A lower bound on the ¹S energy of Y³¹⁺ from three moments of the distance between electrons

In Y³¹⁺, N = 8 electrons move around a fixed nucleus of charge Z = 39. In atomic units their nonrelativistic Hamiltonian is H = Σ h_i + Σ 1/r_ij, with h = −½∇² − Z/r and the second sum over the 28 pairs. We bound E, the lowest energy with total spin S = 0, orbital angular momentum L = 0 and even parity, in the continuum and not just in a basis set. H conserves those and the z components of S and L, so we fix them all. States and levels of H always mean those of this sector. Working is shown rounded, but the final bounds have been verified in interval arithmetic from the exact integrals. Bounds on E are rounded outwards, and the windows between them come from the printed numbers. Some other working uses unrounded values, so its last digits may not match, and a number printed as zero may only be small.

Shells and pairs
The levels of h are −Z²/2n², which is −760.5 for the K shell (1s) and −190.125 for the L shell (2s and 2p). Call everything orthogonal to them external, or X. There h ≥ −Z²/18 = −84.5. The lowest occupation of the shells is K²L⁶, with a one-electron energy of −(7/4)Z² = −2661.75. It has two ¹S terms, from the configurations A = 1s² 2s² 2p⁴ and B = 1s² 2p⁶.

The mean of any function of r₁₂ in a pair state is a combination of the direct and exchange radial integrals F^k and G^k of its k-th Legendre component. For Z = 1 these are:
integral | r₁₂ | 1/r₁₂ | 1/r₁₂²
F⁰(1s,1s) | 35/16 | 5/8 | 2/3
F⁰(1s,2s) | 1007/162 | 17/81 | 0.09007
G⁰(1s,2s) | −896/19683 | 16/729 | 512/10935
F⁰(1s,2p) | 2549/486 | 59/243 | 0.08833
G¹(1s,2p) | −896/2187 | 112/2187 | 256/3645
F⁰(2s,2s) | 2167/256 | 77/512 | 4/105
F⁰(2s,2p) | 2001/256 | 83/512 | 17/420
G¹(2s,2p) | −837/256 | 45/512 | 3/56
F⁰(2p,2p) | 1815/256 | 93/512 | 11/210
F²(2p,2p) | −165/256 | 45/512 | 2/21

They scale as 1/Z, Z and Z². Here are the pair states at Z = 39, with the mean number of pairs that the ¹S terms have in each.
pair | number in A | number in B | integrals | ⟨r₁₂⟩ | ⟨1/r₁₂⟩ | ⟨1/r₁₂²⟩
1s² ¹S | 1 | 1 | F⁰ | 0.05609 | 24.38 | 1014
1s2s ¹S | 1 | 0 | F⁰ + G⁰ | 0.1582 | 9.041 | 208.2
1s2s ³S | 3 | 0 | F⁰ − G⁰ | 0.1606 | 7.329 | 65.78
1s2p ¹P° | 2 | 3 | F⁰ + (1/3)G¹ | 0.1310 | 10.13 | 170.0
1s2p ³P° | 6 | 9 | F⁰ − (1/3)G¹ | 0.1380 | 8.803 | 98.74
2s² ¹S | 1 | 0 | F⁰ | 0.2170 | 5.865 | 57.94
2s2p ¹P° | 2 | 0 | F⁰ + (1/3)G¹ | 0.1725 | 7.465 | 88.72
2s2p ³P° | 6 | 0 | F⁰ − (1/3)G¹ | 0.2284 | 5.180 | 34.40
2p² ¹S | 4/3 | 1 | F⁰ + (2/5)F² | 0.1752 | 8.455 | 137.6
2p² ³P | 3 | 9 | F⁰ − (1/5)F² | 0.1851 | 6.398 | 50.70
2p² ¹D | 5/3 | 5 | F⁰ + (1/25)F² | 0.1811 | 7.221 | 85.47
The pairs 2s² ¹S and 2p² ¹S have the same symmetry. The element between them, −G¹(2s,2p)/√3, is 0.04840 for r₁₂, −1.979 for 1/r₁₂ and −47.04 for 1/r₁₂². That is all that connects A and B.

The upper bound
Summed over the pairs, the repulsion is 24.38 + 9.041 + 3·7.329 + 2·10.13 + 6·8.803 + 5.865 + 2·7.465 + 6·5.180 + (4/3)·8.455 + 3·6.398 + (5/3)·7.221 = 222.9 in A, likewise 236.2 in B, and −2.0 between them. The lower eigenvalue of that matrix is 222.6, so the hydrogenic state has the energy −2439.2. With Z − q in place of Z in its orbitals, it has −(7/4)(Z² − q²) + 5.707(Z − q). That is least at q = 1.63, and gives E ≤ −2443.8. Hydrogenic orbitals with the separate charges 38.6 for 1s, 37.1 for 2s and 35.7 for 2p, made orthogonal in order of n, give E ≤ −2446.1 from A alone.

A first lower bound
Bazley's inequality says that 1/r₁₂ ≥ Π(Π r₁₂ Π)⁻¹Π for any projector Π on pair states. For each pair we may choose Π according to where the other electrons are, since that commutes with everything that acts on the pair. Take Π to project on the KK, KL or LL pair states, whichever makes the number of K electrons 2. The resulting Hamiltonian conserves the occupation of the shells. With two K electrons, each pair within the K and L shells keeps a repulsion of 1/⟨r₁₂⟩. The exception is 2s² ¹S with 2p² ¹S, whose 2 × 2 matrix has to be inverted. That gives them 4.910 and 6.083, with −1.357 between them. All other pairs keep nothing.

In K²L⁶ the repulsion kept is 17.83 + 6.320 + 3·6.228 + 2·7.635 + 6·7.247 + 4.910 + 2·5.798 + 6·4.379 + (4/3)·6.083 + 3·5.403 + (5/3)·5.521 = 177.9 in A, likewise 188.3 in B, and −1.4 between them. The lower eigenvalue of that matrix is 177.7, which gives an energy of −2484.0. In K²L⁵X, the K and L electrons must have spin 1/2. Of such terms, 1s² 2s² 2p³ ²D° keeps the least repulsion, 17.83 + 6.320 + 3·6.228 + (3/2)·7.635 + (9/2)·7.247 + 4.910 + (3/2)·5.798 + (9/2)·4.379 + (3/2)·5.403 + (3/2)·5.521 = 136.6. In the same way, each other occupation that occurs in the sector has a floor under its energy.
occupation | one-electron energy ≥ | lowest term | repulsion kept | floor
K²L⁵X | −2556.1 | 1s² 2s² 2p³ ²D° | 136.6 | −2419.5
K²L⁴X² | −2450.5 | 1s² 2s² 2p² with 1s² 2p⁴ ³P | 101.4 | −2349.1
KL⁷ | −2091.4 | – | 0 | −2091.4
KL⁶X | −1985.8 | – | 0 | −1985.8
KL⁵X² | −1880.1 | – | 0 | −1880.1
L⁸ | −1521.0 | – | 0 | −1521.0
L⁷X | −1415.4 | – | 0 | −1415.4
L⁶X² | −1309.8 | – | 0 | −1309.8
Of the remaining occupations that symmetry doesn't rule out, K²L³X³ has the lowest floor, −2273.2.
Every floor is higher, so E ≥ −2484.1.

Spending the spare energy
The other occupations have energy to spare, and we can trade it for more repulsion in the lowest one. Write V = 1/r₁₂, W = Π(Π r₁₂ Π)⁻¹Π and Q = 1 − Π. Bazley's inequality loses Δ = ΠVΠ − W. For any operator Y, expanding (1 − r₁₂Y)†V(1 − r₁₂Y) ≥ 0 gives V ≥ Y + Y† − Y†r₁₂Y. With Y = (1 − τ)W + τVΠ, that is V ≥ ΠVΠ − (1 − τ)²Δ + τ(QVΠ + ΠVQ). The last term takes the pair out of Π, and we remove it by completing a square with any κ > 0:
V ≥ ΠVΠ − (1 − τ)²Δ − τ²σ²/κ − κQ, where σ² = ΠV²Π − (ΠVΠ)².
The best τ is Δκ/(Δκ + σ²), which recovers τΔ. In return, a pair that is outside Π now attracts with strength κ. We use this only where the other electrons' shells are those of K²L⁶ less a pair in Π, with its own κ and τ for KK, KL and LL pairs, and keep Bazley's inequality elsewhere.

For example, 1s2p ³P° has Δ = 8.803 − 1/0.1380 = 1.56 and σ² = 98.74 − 8.803² = 21.2. For small κ a class of pairs recovers about κΔ²/σ². Summed over the pairs:
pairs | Δ | σ² | Δ²/σ² in A
KK | 6.55 | 420 | 0.10
KL | 20.4 in A, 21.5 in B | 425 in A, 393 in B | 0.98
LL | 18.1 in A, 19.8 in B, −0.622 between | 299 in A, 317 in B, −18.7 between | 1.1

Each other occupation pays for every pair whose removal leaves the same shells as removing a pair from K²L⁶. Its spare energy, the height of its floor above −2484.0, has to cover both that payment and the gain in the bound.
occupation | spare energy | payment
K²L⁵X | 64.5 | 2κ_KL + 5κ_LL
K²L⁴X² | 134.9 | κ_LL
KL⁷ | 392.7 | 7κ_KK + 21κ_KL
KL⁶X | 498.3 | κ_KK + 6κ_KL
KL⁵X² | 603.9 | κ_KL
L⁸ | 963.0 | 28κ_KK
L⁷X | 1069 | 7κ_KK
L⁶X² | 1174 | κ_KK

The occupation with the least to spare for each payment is K²L⁵X. A unit of its spare energy buys at first 0.98/2 = 0.49 from KL pairs or 1.1/5 = 0.22 from LL pairs. It pays nothing for KK pairs, so only the other occupations limit κ_KK. We optimize the prices in several forms, to two digits, and note which occupation has the least left over.
form | κ_KK | κ_KL | κ_LL | least left over | gain
all equal | 7.5 | 7.5 | 7.5 | K²L⁵X | 11.7
only KK pairs | 34 | 0 | 0 | L⁸ | 2.3
only KK and KL pairs | 2.1 | 17 | 0 | KL⁷ | 9.4
only KK and LL pairs | 34 | 0 | 11 | K²L⁵X | 9.5
all free | 21 | 11 | 5.8 | K²L⁵X | 13.3

The proof
KK pairs: σ²/κ is 420/21 = 20.0, so take τ = 0.25 ≈ 6.55/(6.55 + 20.0). The loss is 0.75²·6.55 + 0.25²·20.0 = 4.93.
KL pairs: σ²/κ is 425/11 = 38.6, so take τ = 0.35 ≈ 20.4/(20.4 + 38.6). The loss is 0.65²·20.4 + 0.35²·38.6 = 13.3 in A, 13.5 in B.
LL pairs: σ²/κ is 299/5.8 = 51.5, so take τ = 0.26 ≈ 18.1/(18.1 + 51.5). The loss is 0.74²·18.1 + 0.26²·51.5 = 13.4 in A, 14.6 in B, −0.559 between.
So K²L⁶ keeps a repulsion of 191.2 in A, 203.2 in B and −1.4 between them, with the lower eigenvalue 191.1, for an energy of −2470.7. After paying, the lowest other floors are −2419.5 − 2·11 − 5·5.8 = −2470.5 for K²L⁵X, −2091.4 − 7·21 − 21·11 = −2469.4 for KL⁷ and −2349.1 − 5.8 = −2354.9 for K²L⁴X².

Result
−2470.7 ≤ E ≤ −2446.1. The window of 24.6 is 11% of the hydrogenic state's repulsion, where Bazley's inequality alone left 38.0.